The one-dimensional exponential model of [He–H–H–He–H]³⁺

Four electrons on a continuous line repel by w(r) = exp(−r/2), in atomic units. Fixed nuclei of charges 2, 1, 1, 2 and 1 at x = −3, −1.5, 0, 1.5 and 3 attract each with v(x) = −2 exp(−|x + 3|/2) − exp(−|x + 1.5|/2) − exp(−|x|/2) − 2 exp(−|x − 1.5|/2) − exp(−|x − 3|/2). E is the lowest singlet. Nuclear repulsion is not included.

Bounds, including those on v, orbital energies and Onsager's cost, are rounded outwards (lower ones down, upper ones up). Gaps and the percentage recovered come from the printed numbers.

Cutting the line at ±9 with Neumann conditions can only lower E, and v ≥ −0.148 outside. With one, two, three or four electrons out there, their repulsion dropped and the rest bounded as below, the energy is at least −7.231 − 0.148 = −7.379, −5.305 − 2 × 0.148 = −5.601, −2.890 − 3 × 0.148 = −3.334 or −4 × 0.148 = −0.592. So a lower bound for |x| < 9 holds on the whole line, up to −7.379.

At the nuclei, v(−3) = −2 − exp(−0.75) − exp(−1.5) − 2 exp(−2.25) − exp(−3) = −2.956, v(−1.5) = −2 exp(−0.75) − 1 − exp(−0.75) − 2 exp(−1.5) − exp(−2.25) = −2.969, v(0) = −2 exp(−1.5) − exp(−0.75) − 1 − 2 exp(−0.75) − exp(−1.5) = −3.086, v(1.5) = −2 exp(−2.25) − exp(−1.5) − exp(−0.75) − 2 − exp(−0.75) = −3.379 and v(3) = −2 exp(−3) − exp(−2.25) − exp(−1.5) − 2 exp(−0.75) − 1 = −2.373. Inside the cuts, orbitals 1 to 5 have energies of at least −2.890, −2.574, −2.157, −1.692, −1.252. Dropping w gives E ≥ −2 × 2.890 − 2 × 2.574 = −10.928.

Onsager: w is positive definite, so the four electrons with countercharges 0.8, 0.8, 0.7, 1 and 0.4 at −3, −1.5, 0, 1.5 and 3 have energy ≥ 0, self-terms included. In place of their repulsion, v becomes −1.2 exp(−|x + 3|/2) − 0.2 exp(−|x + 1.5|/2) − 0.3 exp(−|x|/2) − exp(−|x − 1.5|/2) − 0.6 exp(−|x − 3|/2), at a cost of ½(4 + 0.8² + 0.8² + 0.7² + 1² + 0.4²)w(0) + 2.3w(1.5) + 1.64w(3) + 1.12w(4.5) + 0.32w(6) ≤ 5.052. The new levels inside the cuts give E ≥ −2 × 1.249 − 2 × 1.074 − 5.052 = −9.698, recovering 56% of w's effect (about 2.18).

A preliminary trial state gives E ≤ −8.75. Bazley's inequality w ≥ P[P(w + c)⁻¹P]⁻¹P − c holds for any projection P and shift c > 0. If P keeps the orbital products with energy under the cutoff −8.75 + 6c, all others stay at or above −8.75, and a finite matrix gives the bound. Projected singly, the pairs in the orbitals (1,1,2,2), even or odd under exchange, would trade means for harmonic means:
pair | number | ⟨w⟩ | 1/⟨1/(w + 0.1)⟩ − 0.1
(1,1) even | 1 | 0.571 | 0.469
(1,2) odd | 3 | 0.407 − 0.127 ≈ 0.280 | 0.228
(1,2) even | 1 | 0.407 + 0.127 ≈ 0.534 | 0.409
(2,2) even | 1 | 0.463 | 0.301
First order is about −10.928 + 0.571 + 3 × 0.280 + 0.534 + 0.463 ≈ −8.520. The cutoff −8.15 keeps 46 singlets and gives −8.769. The best trial state's main configurations in the first eight orbitals have these uncertified weights.
orbitals | energy | in that matrix's lowest state | in the best trial state
(1,1,2,2) | −2 × 2.890 − 2 × 2.574 = −10.928 | 0.7660 | 0.7637
(1,2,2,3) | −2.890 − 2 × 2.574 − 2.157 = −10.195 | 0.1069 | 0.1038
(1,1,2,4) | −2 × 2.890 − 2.574 − 1.692 = −10.046 | 0.0690 | 0.0708
(1,1,2,3) | −2 × 2.890 − 2.574 − 2.157 = −10.511 | 0.0346 | 0.0333
(1,1,3,3) | −2 × 2.890 − 2 × 2.157 = −10.094 | 0.0060 | 0.0067
(1,2,2,5) | −2.890 − 2 × 2.574 − 1.252 = −9.290 | 0.0038 | 0.0044
(1,2,2,4) | −2.890 − 2 × 2.574 − 1.692 = −9.730 | 0.0031 | 0.0036
all others | – | 0.0106 | 0.0137

Rayleigh–Ritz with walls at ±9 gives upper bounds, and gaps are relative to w's effect, 2.18.
c | cutoff | Neumann states | lower | upper | gap | time
0.1 | −8.15 | 46 | −8.769 | −8.749 | 0.92% | 40 ms
0.3 | −6.95 | 149 | −8.7586 | −8.7509 | 0.35% | 60 ms
0.7 | −4.55 | 813 | −8.7541 | −8.7518 | 0.11% | 0.33 s
With fewer states, Neumann cuts at ±4 give −8.934 inside but only −9.128 outside, and walls there give −8.561. Neumann cuts at ±6 give −8.757 inside and −7.890 outside, and walls there give −8.750. Altogether −8.7541 ≤ E ≤ −8.7518.

Moving the five nuclei gives:
spacings | nuclear repulsion | that plus E
0.5, 0.5, 0.5, 0.5 | 7w(0.5) + 5w(1) + 5w(1.5) + 2w(2) = 11.5819 | [−1.0532, −1.0504]
1, 1, 1, 1 | 7w(1) + 5w(2) + 5w(3) + 2w(4) = 7.4714 | [−3.0539, −3.0507]
1.5, 1.5, 1.5, 1.5 | 7w(1.5) + 5w(3) + 5w(4.5) + 2w(6) = 5.04879 | [−3.7054, −3.7030]
2, 2, 2, 2 | 7w(2) + 5w(4) + 5w(6) + 2w(8) = 3.5374 | [−3.9457, −3.9393]
3, 3, 3, 3 | 7w(3) + 5w(6) + 5w(9) + 2w(12) = 1.8713 | [−4.0496, −4.0439]
The total falls at each step outwards.